Order of two Bloch levels at Z in a tetragonal lattice with space group P4₂/nbc

A particle in the infinite continuum has H = −∇² + V, with

V = −0.8 C₁ − 0.3 C₂ + 0.5 C₃ + 0.4 C₄
C₁ = sin x sin y
C₂ = cos 2x + cos 2y
C₃ = cos 2x cos z − cos 2y cos z
C₄ = sin 2x cos y sin z + cos x sin 2y sin z

The coordinates are the phases bᵢ·r of the cell's reciprocal basis, so ∇² = ∂x² + ∂y² + 1.5∂z², with energies in units of ħ²b₁²/2m. Reciprocal vectors G = (h, j, l) have integer entries, and |G|² = h² + j² + 1.5l².

At Bloch vector k = (0, 0, 1/2), sector A is even under (x, y, z) → (−x, y + π, z), and odd under (x + π, y + π, −z) and (x + π, −y, z). Sector B is even under (−x, y + π, z) and (−x + π, y, −z), and odd under (x + π, −y, z). Bound their lowest levels, E_A and E_B, and Δ = E_B − E_A.

Bounds are rounded outwards (lower ones down, upper ones up), and each term in a sum's upper bound is rounded up. Percentages, and bounds on Δ for this V, come from the printed numbers.

Term by term V ≥ −(0.8×1 + 0.3×2 + 0.5×2 + 0.4×2) = −3.2, and subdividing the cell proves V ≥ v = −1.11.

Sector A has symmetrized waves of kinetic energy 1.375, 2.375, 4.375, …, of which 15 are needed.

function | kinetic energy t | mean square
f₁ = cos x cos(z/2) | 1.375 | 1/4
f₂ = sin x cos y sin(z/2) | 2.375 | 1/8
f₃ = cos x cos(3z/2) | 4.375 | 1/4
f₄ = sin 2y sin(z/2) | 4.375 | 1/4
f₅ = sin 2x sin y cos(z/2) | 5.375 | 1/8
f₆ = cos x cos 2y cos(z/2) | 5.375 | 1/8
f₇ = sin x cos y sin(3z/2) | 5.375 | 1/8
f₈ = sin 2y sin(3z/2) | 7.375 | 1/4
f₉ = cos 2x sin 2y sin(z/2) | 8.375 | 1/8
f₁₀ = cos x cos 2y cos(3z/2) | 8.375 | 1/8
f₁₁ = cos 3x cos(z/2) | 9.375 | 1/4
f₁₂ = sin 3x cos y sin(z/2) | 10.375 | 1/8
f₁₃ = cos 2x sin 2y sin(3z/2) | 11.375 | 1/8
f₁₄ = cos 3x cos(3z/2) | 12.375 | 1/4
f₁₅ = sin 3x cos y sin(3z/2) | 13.375 | 1/8

C₁f₁ = (1/2) f₅
C₂f₁ = (1/2) f₁ + f₆ + (1/2) f₁₁
C₃f₁ = (1/4) f₁ + (1/4) f₃ − (1/2) f₆ − (1/2) f₁₀ + (1/4) f₁₁ + (1/4) f₁₄
C₄f₁ = (1/4) f₂ + (1/4) f₄ + (1/4) f₇ + (1/4) f₈ + (1/4) f₉ + (1/4) f₁₂ + (1/4) f₁₃ + (1/4) f₁₅
Vf₁ = −0.025 f₁ + 0.1 f₂ + 0.125 f₃ + 0.1 f₄ − 0.4 f₅ − 0.55 f₆ + 0.1 f₇ + 0.1 f₈ + 0.1 f₉ − 0.25 f₁₀ − 0.025 f₁₁ + 0.1 f₁₂ + 0.1 f₁₃ + 0.125 f₁₄ + 0.1 f₁₅

So f₁ has energy θ = 1.375 − 0.025 = 1.35, and squared couplings (after normalization) w₂ = 0.1²/2 = 0.005, w₃ = 0.125² = 0.015625, w₄ = 0.1² = 0.01, w₅ = 0.4²/2 = 0.08, w₆ = 0.55²/2 = 0.15125, w₇ = 0.1²/2 = 0.005, w₈ = 0.1² = 0.01, w₉ = 0.1²/2 = 0.005, w₁₀ = 0.25²/2 = 0.03125, w₁₁ = 0.025² = 0.000625, w₁₂ = 0.1²/2 = 0.005, w₁₃ = 0.1²/2 = 0.005, w₁₄ = 0.125² = 0.015625 and w₁₅ = 0.1²/2 = 0.005. W = V − v is nonnegative with mean 1.085 in f₁, so Cauchy–Schwarz gives W ≥ |Wf₁⟩⟨Wf₁|/⟨f₁, Wf₁⟩ (Aronszajn). This rank-one term lifts the lowest level of −∇² + v from 0.265 to at least E, for any E between that and the next level, 1.265, at which Σ w/(t + v − E) ≤ 1.085²/(E − 0.265) − 1.085. At E = 1.19 the left side is 0.005/0.075 + 0.025625/2.075 + 0.23625/3.075 + 0.01/5.075 + 0.03625/6.075 + 0.000625/7.075 + 0.005/8.075 + 0.005/9.075 + 0.015625/10.075 + 0.005/11.075 ≤ 0.067 + 0.013 + 0.077 + 0.002 + 0.006 + 0.001 + 0.001 + 0.001 + 0.002 + 0.001 = 0.171 and the right is at least 0.187, so E_A ≥ 1.19. V averages −0.025 in f₆, so f₁ + u f₆ has energy (1.35 − 0.55 u + 2.675 u²)/(1 + 0.5 u²), and u = 0.14 gives E_A ≤ 1.32.

Sector B starts at t = 1.375, 2.375, 4.375, …, of which 15 are needed.

function | t | mean square
g₁ = cos x sin(z/2) | 1.375 | 1/4
g₂ = sin x cos y cos(z/2) | 2.375 | 1/8
g₃ = cos x sin(3z/2) | 4.375 | 1/4
g₄ = sin 2y cos(z/2) | 4.375 | 1/4
g₅ = sin 2x sin y sin(z/2) | 5.375 | 1/8
g₆ = cos x cos 2y sin(z/2) | 5.375 | 1/8
g₇ = sin x cos y cos(3z/2) | 5.375 | 1/8
g₈ = sin 2y cos(3z/2) | 7.375 | 1/4
g₉ = cos 2x sin 2y cos(z/2) | 8.375 | 1/8
g₁₀ = cos x cos 2y sin(3z/2) | 8.375 | 1/8
g₁₁ = cos 3x sin(z/2) | 9.375 | 1/4
g₁₂ = sin 3x cos y cos(z/2) | 10.375 | 1/8
g₁₃ = cos 2x sin 2y cos(3z/2) | 11.375 | 1/8
g₁₄ = cos 3x sin(3z/2) | 12.375 | 1/4
g₁₅ = sin 3x cos y cos(3z/2) | 13.375 | 1/8

C₁g₁ = (1/2) g₅
C₂g₁ = (1/2) g₁ + g₆ + (1/2) g₁₁
C₃g₁ = −(1/4) g₁ + (1/4) g₃ + (1/2) g₆ − (1/2) g₁₀ − (1/4) g₁₁ + (1/4) g₁₄
C₄g₁ = (1/4) g₂ + (1/4) g₄ − (1/4) g₇ − (1/4) g₈ + (1/4) g₉ + (1/4) g₁₂ − (1/4) g₁₃ − (1/4) g₁₅
Vg₁ = −0.275 g₁ + 0.1 g₂ + 0.125 g₃ + 0.1 g₄ − 0.4 g₅ − 0.05 g₆ − 0.1 g₇ − 0.1 g₈ + 0.1 g₉ − 0.25 g₁₀ − 0.275 g₁₁ + 0.1 g₁₂ − 0.1 g₁₃ + 0.125 g₁₄ − 0.1 g₁₅

Here θ = 1.375 − 0.275 = 1.1, and w₂ = 0.1²/2 = 0.005, w₃ = 0.125² = 0.015625, w₄ = 0.1² = 0.01, w₅ = 0.4²/2 = 0.08, w₆ = 0.05²/2 = 0.00125, w₇ = 0.1²/2 = 0.005, w₈ = 0.1² = 0.01, w₉ = 0.1²/2 = 0.005, w₁₀ = 0.25²/2 = 0.03125, w₁₁ = 0.275² = 0.075625, w₁₂ = 0.1²/2 = 0.005, w₁₃ = 0.1²/2 = 0.005, w₁₄ = 0.125² = 0.015625 and w₁₅ = 0.1²/2 = 0.005. Now W has mean 0.835, and E = 1.026 lies between 0.265 and 1.265. The sum is 0.005/0.239 + 0.025625/2.239 + 0.08625/3.239 + 0.01/5.239 + 0.03625/6.239 + 0.075625/7.239 + 0.005/8.239 + 0.005/9.239 + 0.015625/10.239 + 0.005/11.239 ≤ 0.0210 + 0.0115 + 0.0267 + 0.0020 + 0.0059 + 0.0105 + 0.0007 + 0.0006 + 0.0016 + 0.0005 = 0.0810, against 0.835²/0.761 − 0.835 ≥ 0.0811, so E_B ≥ 1.026. V averages 0.025 in g₅, so g₁ + u g₅ has energy (1.1 − 0.4 u + 2.7 u²)/(1 + 0.5 u²), and u = 0.093 gives E_B ≤ 1.082.

So far −0.294 ≤ Δ ≤ −0.108, which already puts B lower. Now let P project on a sector's n functions of least kinetic energy, listed above or not. Ritz's upper bound ignores the rest. Schur's lower bound keeps the couplings to them, but lowers V to −1.11 among them. Aronszajn's lowers W = V + 1.11 ≥ 0 to WP(PWP)⁻¹PW, and also bounds the second level, which Temple's inequality needs.

sector | n | Ritz (upper) | Schur | Aronszajn | Temple | (upper − best lower)/splitting | time
A | 1 | 1.35 | 1.18 | 1.19 | no bound | 72% | 5 ms
A | 4 | 1.336 | 1.245 | 1.253 | 1.073 | 37% | 5 ms
A | 11 | 1.2745 | 1.2704 | 1.2705 | 1.2446 | 1.8% | 6 ms
A | 25 | 1.270919 | 1.270818 | 1.270819 | 1.269614 | 0.045% | 8 ms
A | 59 | 1.27082578 | 1.27082490 | 1.27082491 | 1.27080654 | 0.00039% | 16 ms
B | 1 | 1.100 | 1.020 | 1.026 | −0.333 | 33% | 5 ms
B | 4 | 1.087 | 1.038 | 1.041 | 0.835 | 21% | 5 ms
B | 11 | 1.061 | 1.047 | 1.047 | 0.956 | 6.3% | 6 ms
B | 25 | 1.04890 | 1.04878 | 1.04878 | 1.04716 | 0.054% | 7 ms
B | 59 | 1.0487946 | 1.0487915 | 1.0487915 | 1.0487139 | 0.0014% | 15 ms

Hence −0.22203428 ≤ Δ ≤ −0.22203031, and B is lower. Among all the levels at this k (uncertified), E_A is shared by bands 7 and 8 and E_B is shared by bands 3 and 4.

First-order perturbation theory gives Δ = −0.25. Second order gives 1.35 − 0.005/1 − 0.025625/3 − 0.23625/4 − 0.01/6 − 0.03625/7 − 0.000625/8 − 0.005/9 − 0.005/10 − 0.015625/11 − 0.005/12 ≈ 1.2676 for A, which is provably too low, by about 1.5% of |Δ|. For B it gives 1.1 − 0.005/1 − 0.025625/3 − 0.08625/4 − 0.01/6 − 0.03625/7 − 0.075625/8 − 0.005/9 − 0.005/10 − 0.015625/11 − 0.005/12 ≈ 1.0457, which is provably too low, by about 1.4% of |Δ|.

With λV in place of V, the two unrounded second-order sums predict Δ ≈ −0.25 λ + 0.028125 λ².

λ | predicted | certified Δ
−1 | 0.278 | [0.277, 0.278]
0.25 | −0.0607 | [−0.0608, −0.0607]
0.5 | −0.118 | [−0.118, −0.117]
1 | −0.222 | [−0.223, −0.222]
2 | −0.388 | [−0.392, −0.391]
4 | −0.550 | [−0.606, −0.605]